The Lipkin–Meshkov–Glick model with 8 fermions: bounds from sums of squares

Eight fermions occupy two 8-fold levels a distance 2 apart, in the multiplet of largest quasi-spin. They have the pair-scattering term −(S₊² + S₋²)/2, an exchange term 2 (S_x² + S_y²) and a one-body mixing −0.4 S_x. On the 9 states of S = 4, with [S_x, S_y] = iS_z,
H = S_x² + 3 S_y² − 0.4 S_x + 2 S_z.
Bound the lowest eigenvalue E.

Bounds are rounded outwards (lower ones down, upper ones up). Gaps and percentages come from the printed numbers, unless stated otherwise.

A coherent state along the unit vector n has ⟨S_x²⟩ = 14 n_x² + 2, so ⟨H⟩ = 14 n_x² + 42 n_y² − 1.6 n_x + 8 n_z + 8. At n = (0.04, 0, −√0.9984), E ≤ −0.03. At the unrounded minimum the curvatures of ⟨H⟩/S are 8.988 and 23.00, so harmonic fluctuations would lower its −0.036 by (√23.00 − √8.988)²/4, to −0.844 (uncertified). With m the projection on the unrounded best n, the states m = 3 and 2 lie 16.0 and 28.0 above m = 4, and |⟨4|H|2⟩| ≈ 5.30. Mixing m ≥ 2 gives E ≤ −1.004 and m ≥ 0 gives E ≤ −1.081.

Berezin–Lieb. H is an integral over coherent-state projectors, which resolve the identity, of a function found by S_x → 5 n_x and S_x² → 5·5.5 n_x² − 2.5. So E is at least that function's minimum on the sphere. The function is 27.5 n_x² + 82.5 n_y² − 2 n_x + 10 n_z − 10. Adding 4.95 (n² − 1) and completing squares, E ≥ −10 − 4.95 − 1²/32.45 − 5²/4.95 ≥ −20.04.

Real squares. Adding 0.22 times the Casimir S_x² + S_y² + S_z² = 20 gives H + 4.4 = 1.22 S_x² + 3.22 S_y² + 0.22 S_z² − 0.4 S_x + 2 S_z. Completing each square, E ≥ −4.4 − 0.2²/1.22 − 1²/0.22 ≥ −8.98. Equality would need the sharp values S_x ≈ 0.164, S_y = 0 and S_z ≈ −4.55, against ΔS_x ΔS_y ≥ |⟨S_z⟩|/2 ≈ 2.275.

Complex squares are positive too, and bring in the commutators:
A = 1.0296 S_x − 1.766 iS_y − 0.1985, A†A = 1.06007616 S_x² + 3.118756 S_y² − 0.4087512 S_x + 1.8182736 S_z + 0.03940225,
B = 0.0296 S_z − 0.003 iS_y + 0.117, B†B = 0.000009 S_y² + 0.00087616 S_z² − 0.0000888 S_x + 0.0069264 S_z + 0.013689.
With 0.0296 times the Casimir,
H + 0.592 = 1.0296 S_x² + 3.0296 S_y² + 0.0296 S_z² − 0.4 S_x + 2 S_z = A†A/1.0296 + B†B/0.0296 + r S_y² − 0.1985²/1.0296 − 0.117²/0.0296,
where r = 3.0296 − 1.766²/1.0296 − 0.003²/0.0296 ≈ 0.00020 > 0. So E ≥ −0.592 − 0.1985²/1.0296 − 0.117²/0.0296 ≥ −1.0928.

Diagonalization gives E ≤ −1.08678, which is about 1.05 below the best coherent state's −0.036. Gaps are shares of that 1.05. The ground state's unrounded moments give ⟨A†A/1.0296⟩ ≈ 7.1×10⁻⁵, ⟨B†B/0.0296⟩ ≈ 0.0056 and ⟨r S_y²⟩ ≈ 0.00023. The harmonic estimate is too high by 23%. The best sums of squares of polynomials of degree d in the spin give these bounds, beside the (uncertified) moments of their dual solutions. Each row has its own certificate, which isn't printed, so d = 1 can beat the rounded squares above.
d | operators | E ≥ | gap | ⟨S_x²⟩ | ⟨S_y²⟩ | ⟨S_z²⟩ | ⟨S_x⟩ | ⟨S_z⟩ | time
1 | 4 | −1.09248 | 0.54% | 3.41 | 1.15 | 15.45 | 0.19 | −3.93 | 30 ms
2 | 9 | −1.08695 | 0.016% | 3.38 | 1.14 | 15.48 | 0.19 | −3.91 | 70 ms
3 | 16 | −1.08681 | 0.0029% | 3.38 | 1.14 | 15.48 | 0.19 | −3.91 | 0.2 s
exact | – | −1.08679 | – | 3.38 | 1.14 | 15.48 | 0.19 | −3.91 | –

For other spins, with the linear terms multiplied by S/4, the energy, that scale and each method's gap are below. The row S = 4 uses the figures above, and the others unrounded ones.
S | E ≤ | scale | Berezin–Lieb | real squares | d = 1 | d = 2
2 | 1.35 | 0.644 | 1607% | 590% | 210% | 3.3%
4 | −1.08 | 1.05 | 1805% | 752% | 0.54% | 0.016%
8 | −18.11 | 1.98 | 1822% | 808% | 1.0% | ≤0.01%
16 | −100.37 | 3.85 | 1822% | 833% | 0.67% | ≤0.01%